Certified bond orders and spin densities of the cation of 2-pyridone in the Hubbard model

The neutral parent is C₅H₅NO, with the SMILES O=C1C=CC=CN1. Its seven heavy atoms, numbered in that order, have one π orbital each, and the seven bonds are 1–2–…–7 and 2–7. The Hamiltonian is H = −t Σ hᵢⱼ + Σ εᵢnᵢ + U Σ nᵢ↑nᵢ↓, where hᵢⱼ = Σσ (c†ᵢσ cⱼσ + h.c.) hops along a bond. Here t = 1 and U = 2, so energies are in units of t. The site energy εᵢ is −1 on oxygen 1, −2.5 on nitrogen 7, and 0 elsewhere.

Consider the lowest state of this finite lattice model with seven π electrons and total spin S = Sᶻ = 1/2, or the equal mixture if there are several. We bound its expectation values of 12 local operators X, such as h₃₄, Sᶻ₁, n₆↑n₆↓ and S₃·S₄. A bond's order is ⟨hᵢⱼ⟩/2.

Bounds are rounded outwards (lower ones down, upper ones up). Ratios and percentages come from the printed numbers.

The Hückel levels are −3.258, −1.688, −1.485, −0.656, 0.567, 1.139 and 1.880, so seven free electrons leave an open shell, with one in the orbital at −0.656. Atom by atom, the frontier orbital is (0.54, −0.18, −0.52, −0.16, 0.42, 0.43, −0.13) at −0.656. A Lanczos vector of spin 1/2 over 1225 determinants shows that the lowest doublet has ⟨H⟩ ≤ −10.1503, against −9.8270 for the best determinant found, a correlation energy of 0.3233. So that doublet's ⟨X⟩ lies between the least and greatest values over all moments that obey its ceiling on ⟨H⟩, make ⟨A†B⟩ a positive semidefinite matrix, and have ⟨A†Z⟩ = 0 for Z = Σnᵢ − 7 and the total Sᶻ − 1/2 and S⁺. A and B run over 1, cᵢσ, nᵢ, nᵢ↑nᵢ↓, cᵢ↑cᵢ↓ and the spins Sᵢ and the families below, together with adjoints, spin-rotated images and i ↔ j.

level | added | moments | ⟨H⟩ ≥ | room under the ceiling | room/correlation energy | seconds for all X
1 | nᵢ↓cᵢ↑ on the 7 atoms | 420 | −10.3619 | 0.2116 | 65% | 3.1
2 | Sᶻᵢcⱼ↑ + S⁻ᵢcⱼ↓ on the 7 bonds | 876 | −10.2420 | 0.0917 | 28% | 16
3 | nᵢcⱼ↑ on the 7 bonds | 1548 | −10.2192 | 0.0689 | 21% | 55
4 | stationarity conditions, ⟨[H, A†B]⟩ = 0, true of any eigenstate, for A and B of the form cᵢ↑ or nᵢ↓cᵢ↑ | 1661 | −10.2165 | 0.0662 | 20% | 74

Each end of each interval on ⟨X⟩ has its own verified certificate.

X | free electrons | level 1 | level 2 | level 3 | level 4 | trial state
h₁₂ | 1.374 | [0.49, 1.70] | [0.71, 1.55] | [0.761, 1.490] | [0.934, 1.352] | 1.156
h₂₃ | 0.931 | [0.42, 1.50] | [0.66, 1.37] | [0.720, 1.333] | [0.852, 1.185] | 1.052
h₂₇ | 0.756 | [0.33, 1.36] | [0.55, 1.22] | [0.607, 1.183] | [0.754, 1.027] | 0.893
h₃₄ | 1.279 | [0.64, 1.69] | [0.87, 1.56] | [0.925, 1.514] | [1.038, 1.410] | 1.248
h₄₅ | 1.294 | [0.59, 1.64] | [0.86, 1.53] | [0.927, 1.494] | [1.031, 1.378] | 1.235
h₃₄ − h₂₇ | 0.523 | [−0.35, 1.04] | [−0.10, 0.78] | [−0.038, 0.716] | [0.112, 0.561] | 0.355
Sᶻ₁ | 0.144 | [−0.08, 0.47] | [0.08, 0.43] | [0.124, 0.418] | [0.184, 0.373] | 0.306
Sᶻ₂ | 0.017 | [−0.21, 0.21] | [−0.18, 0.12] | [−0.160, 0.095] | [−0.084, 0.022] | −0.044
n₆↑n₆↓ | 0.081 | [0.00, 0.26] | [0.023, 0.196] | [0.031, 0.183] | [0.053, 0.140] | 0.098
n₇↑n₇↓ | 0.757 | [0.29, 0.84] | [0.39, 0.75] | [0.420, 0.728] | [0.484, 0.667] | 0.590
S₂·S₇ | −0.053 | [−0.51, 0.51] | [−0.23, 0.01] | [−0.208, −0.014] | [−0.188, −0.027] | −0.098
S₃·S₄ | −0.151 | [−0.62, 0.62] | [−0.40, −0.08] | [−0.374, −0.103] | [−0.356, −0.122] | −0.227

Level 4 proves that bond 3–4 has a higher order than 2–7. No level proves that the interaction raises ⟨n₆↑n₆↓⟩, that the interaction lowers ⟨S₃·S₄⟩ or that the spin density on atom 2 is negative, as in the trial state. Subtracting level 4's intervals of h₃₄ and h₂₇ would give [0.011, 0.656], 1.44 times as wide as bounding the difference itself. Stationarity narrows the intervals by 14% for S₃·S₄ up to 58% for Sᶻ₂.

A worse trial state raises the ceiling. At level 3 the interval for h₂₇ then grows like this:

ceiling raised by | room | interval | width/√room
0 | 0.0689 | [0.607, 1.183] | 2.2
0.07 | 0.1389 | [0.474, 1.289] | 2.2
0.2 | 0.2689 | [0.293, 1.423] | 2.2
1 | 1.0689 | [−0.378, 1.803] | 2.1

From the first row to the third, the width goes as the room to the power 0.49, near the ½ expected if the least energy at fixed ⟨X⟩ is quadratic in ⟨X⟩.